Order of two Bloch levels at k = (1/2, 1/2, 0) in a rhombohedral lattice with space group R3̄m

A particle in the infinite continuum has H = −∇² + V, with

V = −0.4 C₁ − 0.3 C₂ − 0.2 C₃
C₁ = cos(x + z) + cos(y − z) + cos(x − y − z)
C₂ = cos(2x − y) + cos(x − 2y) + cos(x + y)
C₃ = cos(x − 2z) + cos(y + 2z) + cos(x − y + 2z)

The coordinates are the phases bᵢ·r of the conventional cell's reciprocal basis, so ∇² = ∂x² + ∂x∂y + ∂y² + 0.75∂z², with energies in units of ħ²b₁²/2m. Reciprocal vectors G = (h, j, l) have integer entries with j + l − h divisible by 3, and |G|² = h² + hj + j² + 0.75l².

At Bloch vector k = (1/2, 1/2, 0), sector A is even under (x, y, z) → (−x, −y, −z) and (−y, −x, z). Sector B is odd under (−x, −y, −z) and (−y, −x, z). Bound their lowest levels, E_A and E_B, and Δ = E_B − E_A.

Bounds are rounded outwards (lower ones down, upper ones up). Percentages, and bounds on Δ for this V, come from the printed numbers.

Term by term, V ≥ v = −(0.4×3 + 0.3×3 + 0.2×3) = −2.7.

Sector A has symmetrized waves of kinetic energy 0.75, 1, 2.25, …, of which 13 are needed.

function | kinetic energy t | mean square
f₁ = cos(x/2 + y/2) | 0.75 | 1/2
f₂ = cos(x/2 − y/2 + z) | 1 | 1/2
f₃ = cos(3x/2 − 3y/2) | 2.25 | 1/2
f₄ = cos(3x/2 − y/2 − z) + cos(x/2 − 3y/2 − z) | 2.5 | 1
f₅ = cos(x/2 − y/2 − 2z) | 3.25 | 1/2
f₆ = cos(3x/2 + y/2 + z) + cos(x/2 + 3y/2 − z) | 4 | 1
f₇ = cos(3x/2 − y/2 + 2z) + cos(x/2 − 3y/2 + 2z) | 4.75 | 1
f₈ = cos(5x/2 − y/2) + cos(x/2 − 5y/2) | 5.25 | 1
f₉ = cos(5x/2 − 3y/2 + z) + cos(3x/2 − 5y/2 + z) | 5.5 | 1
f₁₀ = cos(3x/2 + y/2 − 2z) + cos(x/2 + 3y/2 + 2z) | 6.25 | 1
f₁₁ = cos(3x/2 + 3y/2) | 6.75 | 1/2
f₁₂ = cos(x/2 + y/2) cos 3z | 7.5 | 1/4
f₁₃ = cos(3x/2 − 3y/2 + 3z) | 9 | 1/2

C₁f₁ = f₂ + (1/2) f₄ + (1/2) f₆
C₂f₁ = (1/2) f₁ + f₃ + (1/2) f₈ + (1/2) f₁₁
C₃f₁ = f₅ + (1/2) f₇ + (1/2) f₁₀
Vf₁ = −0.15 f₁ − 0.4 f₂ − 0.3 f₃ − 0.2 f₄ − 0.2 f₅ − 0.2 f₆ − 0.1 f₇ − 0.15 f₈ − 0.1 f₁₀ − 0.15 f₁₁
C₁f₂ = f₁ + (1/2) f₃ + (1/2) f₅ + (1/2) f₇
C₂f₂ = (1/2) f₄ + (1/2) f₆ + (1/2) f₉
C₃f₂ = (1/2) f₂ + (1/2) f₄ + f₁₂ + (1/2) f₁₃
Vf₂ = −0.4 f₁ − 0.1 f₂ − 0.2 f₃ − 0.25 f₄ − 0.2 f₅ − 0.15 f₆ − 0.2 f₇ − 0.15 f₉ − 0.2 f₁₂ − 0.1 f₁₃

So f₁ has energy θ = 0.75 − 0.15 = 0.6, and squared couplings (after normalization) w₂ = 0.4² = 0.16, w₃ = 0.3² = 0.09, w₄ = 0.2²×2 = 0.08, w₅ = 0.2² = 0.04, w₆ = 0.2²×2 = 0.08, w₇ = 0.1²×2 = 0.02, w₈ = 0.15²×2 = 0.045, w₁₀ = 0.1²×2 = 0.02 and w₁₁ = 0.15² = 0.0225. Orthogonal to f₁ and f₂, H ≥ t + v ≥ 2.25 − 2.7 = −0.45. So E = −0.72 is a lower bound if the Schur complement of H − E on f₁ and f₂ is nonnegative. Each other function lowers that by at most the product of its couplings over t + v − E, which leaves 1/2 × [[a, b], [b, c]], with
a = 1.32 − 0.09/0.27 − 0.08/0.52 − 0.04/1.27 − 0.08/2.02 − 0.02/2.77 − 0.045/3.27 − 0.02/4.27 − 0.0225/4.77 ≥ 0.731
c = 1.62 − 0.04/0.27 − 0.125/0.52 − 0.04/1.27 − 0.045/2.02 − 0.08/2.77 − 0.045/3.52 − 0.02/5.52 − 0.01/7.02 ≥ 1.13
|b| = |−0.4 − 0.06/0.27 − 0.1/0.52 − 0.04/1.27 − 0.06/2.02 − 0.04/2.77| ≤ 0.891
As a > 0 and ac ≥ b², E_A ≥ −0.72. From above, f₁ + u f₂ has energy (0.6 − 0.8 u + 0.9 u²)/(1 + u²), and u = 0.69 gives E_A ≤ 0.33.

Sector B starts at t = 0.75, 2.5, 4, …, of which 13 are needed.

function | t | mean square
g₁ = sin(x/2 + y/2) | 0.75 | 1/2
g₂ = sin(3x/2 − y/2 − z) − sin(x/2 − 3y/2 − z) | 2.5 | 1
g₃ = sin(3x/2 + y/2 + z) + sin(x/2 + 3y/2 − z) | 4 | 1
g₄ = sin(3x/2 − y/2 + 2z) − sin(x/2 − 3y/2 + 2z) | 4.75 | 1
g₅ = sin(5x/2 − y/2) − sin(x/2 − 5y/2) | 5.25 | 1
g₆ = sin(5x/2 − 3y/2 + z) − sin(3x/2 − 5y/2 + z) | 5.5 | 1
g₇ = sin(3x/2 + y/2 − 2z) + sin(x/2 + 3y/2 + 2z) | 6.25 | 1
g₈ = sin(3x/2 + 3y/2) | 6.75 | 1/2
g₉ = sin(x/2 + y/2) cos 3z | 7.5 | 1/4
g₁₀ = sin(5x/2 − 3y/2 − 2z) − sin(3x/2 − 5y/2 − 2z) | 7.75 | 1
g₁₁ = sin(5x/2 + y/2 − z) + sin(x/2 + 5y/2 + z) | 8.5 | 1
g₁₂ = sin(7x/2 − 3y/2 − z) − sin(3x/2 − 7y/2 − z) | 10 | 1
g₁₃ = sin(5x/2 − y/2 − 3z) − sin(x/2 − 5y/2 − 3z) | 12 | 1

C₁g₁ = (1/2) g₂ + (1/2) g₃
C₂g₁ = −(1/2) g₁ + (1/2) g₅ + (1/2) g₈
C₃g₁ = (1/2) g₄ + (1/2) g₇
Vg₁ = 0.15 g₁ − 0.2 g₂ − 0.2 g₃ − 0.1 g₄ − 0.15 g₅ − 0.1 g₇ − 0.15 g₈
C₁g₂ = g₁ + (1/2) g₅ + (1/2) g₇ + (1/2) g₁₀
C₂g₂ = −(1/2) g₂ + (1/2) g₃ + (1/2) g₁₁ + (1/2) g₁₂
C₃g₂ = (1/2) g₃ + (1/2) g₆ + g₉ + (1/2) g₁₃
Vg₂ = −0.4 g₁ + 0.15 g₂ − 0.25 g₃ − 0.2 g₅ − 0.1 g₆ − 0.2 g₇ − 0.2 g₉ − 0.2 g₁₀ − 0.15 g₁₁ − 0.15 g₁₂ − 0.1 g₁₃

Here θ = 0.75 + 0.15 = 0.9, and w₂ = 0.2²×2 = 0.08, w₃ = 0.2²×2 = 0.08, w₄ = 0.1²×2 = 0.02, w₅ = 0.15²×2 = 0.045, w₇ = 0.1²×2 = 0.02 and w₈ = 0.15² = 0.0225. Keeping g₁ and g₂, with E = 0.63 below 4 − 2.7:
a = 0.27 − 0.08/0.67 − 0.02/1.42 − 0.045/1.92 − 0.02/2.92 − 0.0225/3.42 ≥ 0.099
c = 4.04 − 0.125/0.67 − 0.08/1.92 − 0.02/2.17 − 0.08/2.92 − 0.02/4.17 − 0.08/4.42 − 0.045/5.17 − 0.045/6.67 − 0.02/8.67 ≥ 3.734
|b| = |−0.4 − 0.1/0.67 − 0.06/1.92 − 0.04/2.92| ≤ 0.595
As a > 0 and ac ≥ b², E_B ≥ 0.63. From above, g₁ + u g₂ has energy (0.9 − 0.8 u + 5.3 u²)/(1 + 2 u²), and u = 0.11 gives E_B ≤ 0.86.

So far 0.3 ≤ Δ ≤ 1.58, which already puts A lower. Now let P project on a sector's n functions of least kinetic energy, listed above or not. Ritz's upper bound ignores the rest. Schur's lower bound keeps the couplings to them, but lowers V to −2.7 among them. Aronszajn's lowers W = V + 2.7 ≥ 0 to WP(PWP)⁻¹PW, and also bounds the second level, which Temple's inequality needs.

sector | n | Ritz (upper) | Schur | Aronszajn | Temple | (upper − best lower)/splitting | time
A | 1 | 0.60 | −1.78 | −1.71 | no bound | 295% | 5 ms
A | 3 | 0.26 | −0.59 | −0.46 | no bound | 92% | 4 ms
A | 7 | 0.049 | −0.032 | −0.022 | −0.189 | 9.1% | 5 ms
A | 17 | 0.0022 | −0.0007 | −0.0006 | −0.0180 | 0.36% | 5 ms
A | 39 | −0.000070 | −0.000101 | −0.000101 | −0.000487 | 0.0040% | 8 ms
A | 86 | −0.00009714 | −0.00009719 | −0.00009719 | −0.00009803 | 6.4×10⁻⁶% | 18 ms
B | 1 | 0.90 | −0.28 | −0.25 | no bound | 147% | 4 ms
B | 3 | 0.823 | 0.737 | 0.743 | 0.686 | 10% | 4 ms
B | 7 | 0.792 | 0.776 | 0.777 | 0.760 | 1.9% | 4 ms
B | 17 | 0.78280 | 0.78248 | 0.78249 | 0.78105 | 0.040% | 5 ms
B | 38 | 0.7825392 | 0.7825373 | 0.7825374 | 0.7825206 | 0.00023% | 8 ms

Hence 0.78263454 ≤ Δ ≤ 0.78263639, and A is lower. Among all the levels at this k (uncertified), E_A is band 1 and E_B is band 2.

First-order perturbation theory gives Δ = 0.3. Second order gives 0.6 − 0.16/0.25 − 0.09/1.5 − 0.08/1.75 − 0.04/2.5 − 0.08/3.25 − 0.02/4 − 0.045/4.5 − 0.02/5.5 − 0.0225/6 ≈ −0.2087 for A, which is provably too low, by about 27% of |Δ|. For B it gives 0.9 − 0.08/1.75 − 0.08/3.25 − 0.02/4 − 0.045/4.5 − 0.02/5.5 − 0.0225/6 ≈ 0.8073, which is provably too high, by about 3.2% of |Δ|.

With λV in place of V, the two unrounded second-order sums predict Δ ≈ 0.3 λ + 0.716 λ².

λ | predicted | certified Δ
−1 | 0.416 | [−0.0353, −0.0352]
0.25 | 0.120 | [0.119, 0.120]
0.5 | 0.329 | [0.306, 0.307]
1 | 1.02 | [0.782, 0.783]
2 | 3.46 | [1.82, 1.83]
4 | 12.7 | [3.37, 3.38]